The order of levels in a linear-plus-cubic potential in three dimensions

(a) A particle in three dimensions has H = −∇² + V with V = r³/2 + r/2 (ħ²/2m = 1). Let E(n, ℓ) be the level with n radial nodes and angular momentum ℓ ≥ 0. Place E(1, 0) among the nodeless levels E(0, ℓ).
(b) As in (a), with V = r³/2 + 4r.
(c) As in (a), with V = r³/2 + 9r.

Bounds are rounded outwards (lower ones down, upper ones up). Percentages come from the rounded numbers as printed.

(a) Sector ℓ = 0. Here ∇²ψ = ψ″ + 2ψ′/r, with weight r². The harmonic potential V₀ = 25r²/16 has levels eₙ = (5/4)(4n + 3). Since
  V − V₀ + 13/10 = r³/2 − 25r²/16 + r/2 + 13/10 = (r − 2)²(r/2 + 1/8) + (5/16)(r − 8/5)² ≥ 0
min–max gives E(1, 0) ≥ 35/4 − 13/10 = 149/20.

Take φ = r² e^(−3r) and the orthogonal χ = (r − 7/6)φ. Matrix elements are taken as (g, Hh) = ∫(g′h′ + Vgh). Averaging over the normalized φ², ⟨rⁿ⁺¹⟩/⟨rⁿ⟩ = (n + 7)/6, so ⟨1/r²⟩ = 6/5, ⟨1/r⟩ = 1, ⟨r⟩ = 7/6, ⟨r²⟩ = 14/9, ⟨r³⟩ = 7/3, ⟨r⁴⟩ = 35/9 and ⟨r⁵⟩ = 385/54. Then
  (φ, Hφ) = ⟨r³/2 + r/2 + 9 − 12/r + 4/r²⟩ = 7/6 + 7/12 + 9 − 12 + 24/5 = 71/20
  (φ, Hχ) = ⟨r⁴/2 − 7r³/12 + r²/2 + 101r/12 − 51/2 + 20/r − 14/(3r²)⟩ = 35/18 − 49/36 + 7/9 + 707/72 − 51/2 + 20 − 28/5 = 29/360
  (χ, Hχ) = ⟨r⁵/2 − 7r⁴/6 + 85r³/72 + 47r²/6 − 2759r/72 + 225/4 − 91/(3r) + 49/(9r²)⟩ = 385/108 − 245/54 + 595/216 + 329/27 − 19313/432 + 225/4 − 91/3 + 98/15 = 3697/2160
  ‖χ‖² = ⟨r² − 7r/3 + 49/36⟩ = 14/9 − 49/18 + 49/36 = 7/36
The Ritz values solve (E − 71/20)(E − 3697/420) = 841/25200, so E(0, 0) ≤ 1297/210 − √((1103/420)² + 841/25200) < 3.55 and E(1, 0) ≤ 1297/210 + √((1103/420)² + 841/25200) < 8.81.

Sector ℓ = 1, where ψ = rf(r) times a harmonic and the weight is r⁴. The state f = e^(−a²r²/2) has ⟨rⁿ⁺²⟩/⟨rⁿ⟩ = (n + 5)/(2a²) and ⟨r⟩ = 8/(3√π·a), and kinetic energy 5a²/2. So ⟨H⟩ = 5a²/2 + 4/(√π·a³) + 4/(3√π·a), which has a minimum near a = 1.09, and a = 9/8 gives E(0, 1) ≤ 405/128 + 2048/(729√π) + 32/(27√π) < 5.42.

Sector ℓ = 3, where ψ = r³f(r) times a harmonic and the weight is r⁸. Here H ≥ inf U with U = V + div W − W² and div W = W′ + 8W/r. For W = 5r/4,
  div W = 45/4 and W² = 25r²/16
  U = r³/2 − 25r²/16 + r/2 + 45/4
  U − 199/20 = r³/2 − 25r²/16 + r/2 + 13/10 = (r − 2)²(r/2 + 1/8) + (5/16)(r − 8/5)² ≥ 0
so E(0, 3) ≥ 199/20 = 9.95.

So E(0, 1) < E(1, 0) < E(0, 3), with 7.45 ≤ E(1, 0) ≤ 8.81, a width of 28% of its numerical height above E(0, 0). These bounds don't place E(0, 2). Numerically (uncertified), E(1, 0) ≈ 7.965, E(0, 0) ≈ 3.161, E(0, 1) ≈ 5.396, E(0, 2) ≈ 7.757 and E(0, 3) ≈ 10.223.

(b) Sector ℓ = 0. Here ∇²ψ = ψ″ + 2ψ′/r, with weight r². The isotonic potential V₀ = 64r²/25 − 46/(625r²) has levels eₙ = (8/5)(4n + 71/25). Since
  r²(V − V₀ − 33/20) = r⁵/2 − 64r⁴/25 + 4r³ − 33r²/20 + 46/625 = (r − 2/5)²[(1/2)r(r − 7/3)² + (13/75)(r − 8/5)² + 11r/450 + 41/7500] + 27r/3125 + 27/15625 ≥ 0
min–max gives E(1, 0) ≥ 1368/125 + 33/20 = 6297/500.

Take φ = r^(3/2) e^(−3r) and the orthogonal χ = (r − 1)φ. Averaging over the normalized φ², ⟨rⁿ⁺¹⟩/⟨rⁿ⟩ = (n + 6)/6, so ⟨1/r²⟩ = 9/5, ⟨1/r⟩ = 6/5, ⟨r⟩ = 1, ⟨r²⟩ = 7/6, ⟨r³⟩ = 14/9, ⟨r⁴⟩ = 7/3 and ⟨r⁵⟩ = 35/9. Then
  (φ, Hφ) = ⟨r³/2 + 4r + 9 − 9/r + 9/(4r²)⟩ = 7/9 + 4 + 9 − 54/5 + 81/20 = 253/36
  (φ, Hχ) = ⟨r⁴/2 − r³/2 + 4r² + 5r − 21 + 51/(4r) − 9/(4r²)⟩ = 7/6 − 7/9 + 14/3 + 5 − 21 + 153/10 − 81/20 = 11/36
  (χ, Hχ) = ⟨r⁵/2 − r⁴ + 9r³/2 + r² − 29r + 157/4 − 33/(2r) + 9/(4r²)⟩ = 35/18 − 7/3 + 7 + 7/6 − 29 + 157/4 − 99/5 + 81/20 = 41/18
  ‖χ‖² = ⟨r² − 2r + 1⟩ = 7/6 − 2 + 1 = 1/6
The Ritz values solve (E − 253/36)(E − 41/3) = 121/216, so E(0, 0) ≤ 125/18 < 6.95 and E(1, 0) ≤ 55/4 = 13.75.

Sector ℓ = 1, where ψ = rf(r) times a harmonic and the weight is r⁴. The state f = e^(−a²r²/2) has ⟨rⁿ⁺²⟩/⟨rⁿ⟩ = (n + 5)/(2a²) and ⟨r⟩ = 8/(3√π·a), and kinetic energy 5a²/2. So ⟨H⟩ = 5a²/2 + 4/(√π·a³) + 32/(3√π·a), which has a minimum near a = 1.27, and a = 4/3 gives E(0, 1) ≤ 40/9 + 27/(16√π) + 8/√π < 9.92.

Sector ℓ = 3, where ψ = r³f(r) times a harmonic and the weight is r⁸. Here H ≥ inf U with U = V + div W − W² and div W = W′ + 8W/r. For W = 5r/3,
  div W = 15 and W² = 25r²/9
  U = r³/2 − 25r²/9 + 4r + 15
  U − 15 = r³/2 − 25r²/9 + 4r = (1/2)r(r − 25/9)² + 23r/162 ≥ 0
so E(0, 3) ≥ 15.

So E(0, 1) < E(1, 0) < E(0, 3), with 12.59 ≤ E(1, 0) ≤ 13.75, a width of 18% of its numerical height above E(0, 0). These bounds don't place E(0, 2). Numerically (uncertified), E(1, 0) ≈ 12.905, E(0, 0) ≈ 6.517, E(0, 1) ≈ 9.871, E(0, 2) ≈ 13.093 and E(0, 3) ≈ 16.273.

(c) Sector ℓ = 0. Here ∇²ψ = ψ″ + 2ψ′/r, with weight r². Let ξ = P exp(−∫W dr) have one node. States that vanish at ξ's node form a subspace of codimension one, on which Barta's argument works on each side, so E(1, 0) ≥ inf U with U = Hξ/ξ = V + div W − W² + (2WP′ − ∇²P)/P and div W = W′ + 2W/r. W is chosen to cancel the pole, and primes mean d/dr. Take P = r − 3/4 and W = 15r/8 − 7/96. Then
  2WP′ − ∇²P = 15r/4 − 7/48 − 2/r = (15/4 + 8/(3r))(r − 3/4)
  V + div W − W² = r³/2 − 225r²/64 + 1187r/128 + 51791/9216 − 7/(48r)
  U = r³/2 − 225r²/64 + 1187r/128 + 86351/9216 + 121/(48r)
  r(U − 143/8) = r⁴/2 − 225r³/64 + 1187r²/128 − 78385r/9216 + 121/48 = (r − 3/4)²[(1/2)(r − 177/64)² + 159/8192] + (r − 341/576)² + 2735/331776 ≥ 0
so E(1, 0) ≥ 143/8 > 17.87.

Take φ = r e^(−3r) and the orthogonal χ = (r − 5/6)φ. Averaging over the normalized φ², ⟨rⁿ⁺¹⟩/⟨rⁿ⟩ = (n + 5)/6, so ⟨1/r²⟩ = 3, ⟨1/r⟩ = 3/2, ⟨r⟩ = 5/6, ⟨r²⟩ = 5/6, ⟨r³⟩ = 35/36, ⟨r⁴⟩ = 35/27 and ⟨r⁵⟩ = 35/18. Then
  (φ, Hφ) = ⟨r³/2 + 9r + 9 − 6/r + 1/r²⟩ = 35/72 + 15/2 + 9 − 9 + 3 = 791/72
  (φ, Hχ) = ⟨r⁴/2 − 5r³/12 + 9r² + 3r/2 − 33/2 + 7/r − 5/(6r²)⟩ = 35/54 − 175/432 + 15/2 + 5/4 − 33/2 + 21/2 − 5/2 = 71/144
  (χ, Hχ) = ⟨r⁵/2 − 5r⁴/6 + 673r³/72 − 6r² − 83r/4 + 101/4 − 15/(2r) + 25/(36r²)⟩ = 35/36 − 175/162 + 23555/2592 − 5 − 415/24 + 101/4 − 45/4 + 25/12 = 7183/2592
  ‖χ‖² = ⟨r² − 5r/3 + 25/36⟩ = 5/6 − 25/18 + 25/36 = 5/36
The Ritz values solve (E − 791/72)(E − 7183/360) = 5041/2880, so E(0, 0) ≤ 5569/360 − √((269/60)² + 5041/2880) < 10.80 and E(1, 0) ≤ 5569/360 + √((269/60)² + 5041/2880) < 20.15.

Sector ℓ = 1, where ψ = rf(r) times a harmonic and the weight is r⁴. The state f = e^(−a²r²/2) has ⟨rⁿ⁺²⟩/⟨rⁿ⟩ = (n + 5)/(2a²) and ⟨r⟩ = 8/(3√π·a), and kinetic energy 5a²/2. So ⟨H⟩ = 5a²/2 + 4/(√π·a³) + 24/(√π·a), which has a minimum near a = 1.49, and a = 3/2 gives E(0, 1) ≤ 45/8 + 32/(27√π) + 16/√π < 15.33.

Sector ℓ = 3, where ψ = r³f(r) times a harmonic and the weight is r⁸. Here H ≥ inf U with U = V + div W − W² and div W = W′ + 8W/r. For W = 3,
  div W = 24/r and W² = 9
  U = r³/2 + 9r − 9 + 24/r
  r(U − 22) = r⁴/2 + 9r² − 31r + 24 = r(r − 3/2)²(r/2 + 3/2) + (99/8)(r − 25/18)² + 37/288 ≥ 0
so E(0, 3) ≥ 22.

So E(0, 1) < E(1, 0) < E(0, 3), with 17.87 ≤ E(1, 0) ≤ 20.15, a width of 26% of its numerical height above E(0, 0). These bounds don't place E(0, 2). Numerically (uncertified), E(1, 0) ≈ 19.182, E(0, 0) ≈ 10.439, E(0, 1) ≈ 15.307, E(0, 2) ≈ 19.740 and E(0, 3) ≈ 23.946.